Free energy of the face-cubic ferromagnet on the kagome lattice

The infinite kagome lattice has sites A, B and C in each cell (x,y). The bonds are A–B, A–B(−1,0), A–C, A–C(0,−1), B–C, B–C(1,−1) and their translates, where a bare letter means cell 0. Each site has a unit vector along one of the axes X, Y, Z or their opposites x, y, z, and cᵢⱼ is the scalar product of two of them. The Boltzmann weight has a factor (5/2)^cᵢⱼ for each bond. Z sums these weights on a box of N sites with free boundaries. Bound p = lim (ln Z)/N, which is −βf per site.

Bounds are rounded outwards (lower ones down, upper ones up). Gaps and percentages come from the printed numbers.

Give the states X, Y, Z, x, y, z independent probabilities (15/389, 15/389, 1/389, 15/389, 15/389, 328/389) on every site. By Gibbs–Bogoliubov, p is at least any state's entropy plus its mean log weight, here 0.6613 + 1.4133 ln(5/2), so p ≥ 1.9562.

Order the sites by y, then x, then letter, and write the weight as a product of one factor W per site, which depends on that site and on a few earlier ones, its shield. Summing over the last site turns its W into a number R(shield), and so on backwards, so each site multiplies Z by between min R and max R. Moving a positive factor from some sites in one W to their translates in another leaves p unchanged, and can make R more even. Each site is numbered 0, and its shield 1, 2, … is the first k of its list.
A: B(−1,0), C(0,−1), C(1,−1), C(−1,0), C(2,−1), C(−2,0)
B: A, C(1,−1), C(2,−1), C(−1,0), C(3,−1), C(−2,0)
C: B, A, C(−1,0), C(2,−1), C(−2,0), C(1,−1)
Shield states are listed up to rotations and reflections of all the spins together.

With nothing moved, only the sites that interact with site 0 matter.
A: W = (5/2)^(c₀₁ + c₀₂), so R(XX) = 25/4 + 4 + 4/25 = 1041/100, R(XY) = 2×5/2 + 2 + 2×2/5 = 39/5, R(Xx) = 6.
B: W = (5/2)^(c₀₁ + c₀₂), so R(XX) = 25/4 + 4 + 4/25 = 1041/100, R(XY) = 2×5/2 + 2 + 2×2/5 = 39/5, R(Xx) = 6.
C: W = (5/2)^(c₀₁ + c₀₂), so R(XX) = 25/4 + 4 + 4/25 = 1041/100, R(XY) = 2×5/2 + 2 + 2×2/5 = 39/5, R(Xx) = 6.
Hence 6 × 6 × 6 ≤ e^(3p) ≤ 1041/100 × 1041/100 × 1041/100, and 1.791 ≤ p ≤ 2.343.

At k = 2, move factors from 1,2 of A to 0,2 of B and 1,2 of C to 0,1 of B.
A: W = (5/2)^(c₀₁ + c₀₂) · (3/4)^c₁₂, so R(XX) = 75/16 + 4×3/4 + 3/25 = 3123/400, R(XY) = 2×5/2 + 2 + 2×2/5 = 39/5, R(Xx) = 6×4/3 = 8.
B: W = (5/2)^(c₀₁ + c₀₂) · (4/3)^(c₀₁ + c₀₂), so R(XX) = 11.11 + 4 + 0.09 = 15.20, R(XY) = 2×3.3333 + 2 + 2×0.3000 ≈ 9.267, R(Xx) = 6 = 6.000.
C: W = (5/2)^(c₀₁ + c₀₂) · (3/4)^c₁₂, so R(XX) = 75/16 + 4×3/4 + 3/25 = 3123/400, R(XY) = 2×5/2 + 2 + 2×2/5 = 39/5, R(Xx) = 6×4/3 = 8.
Hence, rounding outwards, 39/5 × 6.000 × 39/5 ≤ e^(3p) ≤ 8 × 15.21 × 8, and 1.966 ≤ p ≤ 2.294.

At k = 3, move factors from 1,2 of A to 0,2 of B; 1,3 of A to 0,3 of B; 2,3 of A to 3,0 of C; 1,2 of B to 0,3 of A and 1,2 of C to 0,1 of B.
A: W = (5/2)^(c₀₁ + c₀₂) · (3/4)^c₁₂ · (8/9)^(c₁₃ + c₂₃) · (14/9)^c₀₃, so R(XXX) = 8.193, R(XXY) = 7.956, R(XXx) = 3.8138 + 4×0.9492 + 0.2363 ≈ 7.847, R(XYX) = R(XYY) = 8.041, R(XYZ) = 7.998, R(XYx) = R(XYy) = 8.021, R(XxX) = R(XxY) = R(Xxx) = 2.07407 + 4×1.33333 + 0.85714 ≈ 8.265.
B: W = (5/2)^(c₀₁ + c₀₂) · (4/3)^c₀₂ · (9/8)^c₀₃ · (9/14)^c₁₂ · (9/7)^c₀₁, so R(XXX) = 7.749 + 4×0.643 + 0.053 ≈ 10.37, R(XXY) = 9.528, R(XXx) = 6.12245 + 4×0.64286 + 0.06750 ≈ 8.761, R(XYX) = 9.526, R(XYY) = 9.542, R(XYZ) = 9.173, R(XYx) = 8.840, R(XYy) = 8.826, R(XxX) = 9.344, R(XxY) = 9.357, R(Xxx) = 9.370.
C: W = (5/2)^(c₀₁ + c₀₂) · (9/8)^c₀₃ · (7/9)^c₁₂, so R(XXX) = 5.46875 + 4×0.77778 + 0.11062 ≈ 8.690, R(XXY) = 8.107, R(XXx) = 4.3210 + 4×0.7778 + 0.1400 ≈ 7.572, R(XYX) = R(XYY) = 8.068, R(XYZ) = 7.814, R(XYx) = R(XYy) = 7.572, R(XxX) = R(XxY) = R(Xxx) = 7.732.
Hence, rounding outwards, 7.846 × 8.761 × 7.572 ≤ e^(3p) ≤ 8.265 × 10.38 × 8.691, and 2.084 ≤ p ≤ 2.205.

Next, arbitrary moved factors are optimized for each side separately, the lower one by a local search. The upper bound is then the Markov entropy decomposition, which replaces the entropy per site by that of a site given its shield. Gaps are relative to Δ = p − 1.7918, the gain over uniformly random states, which is 0.341 at the midpoint of the best bounds.
k | shield states | p ≥ | p ≤ | gap/Δ | time
2 | 9 | 2.039 | 2.278 | 70% | 0.2 s
3 | 33 | 2.097 | 2.171 | 22% | 0.3 s
4 | 144 | 2.112 | 2.156 | 13% | 0.8 s
5 | 708 | 2.124 | 2.144 | 5.9% | 4 s
6 | 3,744 | 2.1278 | 2.1373 | 2.8% | 15 s

Adding C(1,−1) for A, C(2,−1) for B and C(−1,0) for C at k = 3 divides the gap by 3.2, while adding C(−1,0) for A, C(−1,0) for B and C(2,−1) for C at k = 4 removes 41% of it. The Bethe approximation, 2.0713, lies 17% of Δ below the best lower bound. At k = 4, the upper bound is 2.343 with nothing moved, no better with one-site factors, 2.158 with pairs and 2.156 with triples, as with all factors.

The local distribution that attains the k = 6 upper bound has, uncertified, ⟨cᵢⱼ⟩ = 0.435, against 0.707 in the product state. With the weight (5/2)^(cᵢⱼ) changed to w^(cᵢⱼ), the bounds on p are these.
w | product state ≥ | k = 4 ≥ | k = 4 ≤
4/3 | 1.791 | 1.82099 | 1.82124
5/3 | 1.791 | 1.8872 | 1.8902
2 | 1.791 | 1.971 | 1.984
5/2 | 1.956 | 2.112 | 2.156
3 | 2.251 | 2.277 | 2.360
4 | 2.788 | 2.792 | 2.816
6 | 3.586 | 3.5866 | 3.5901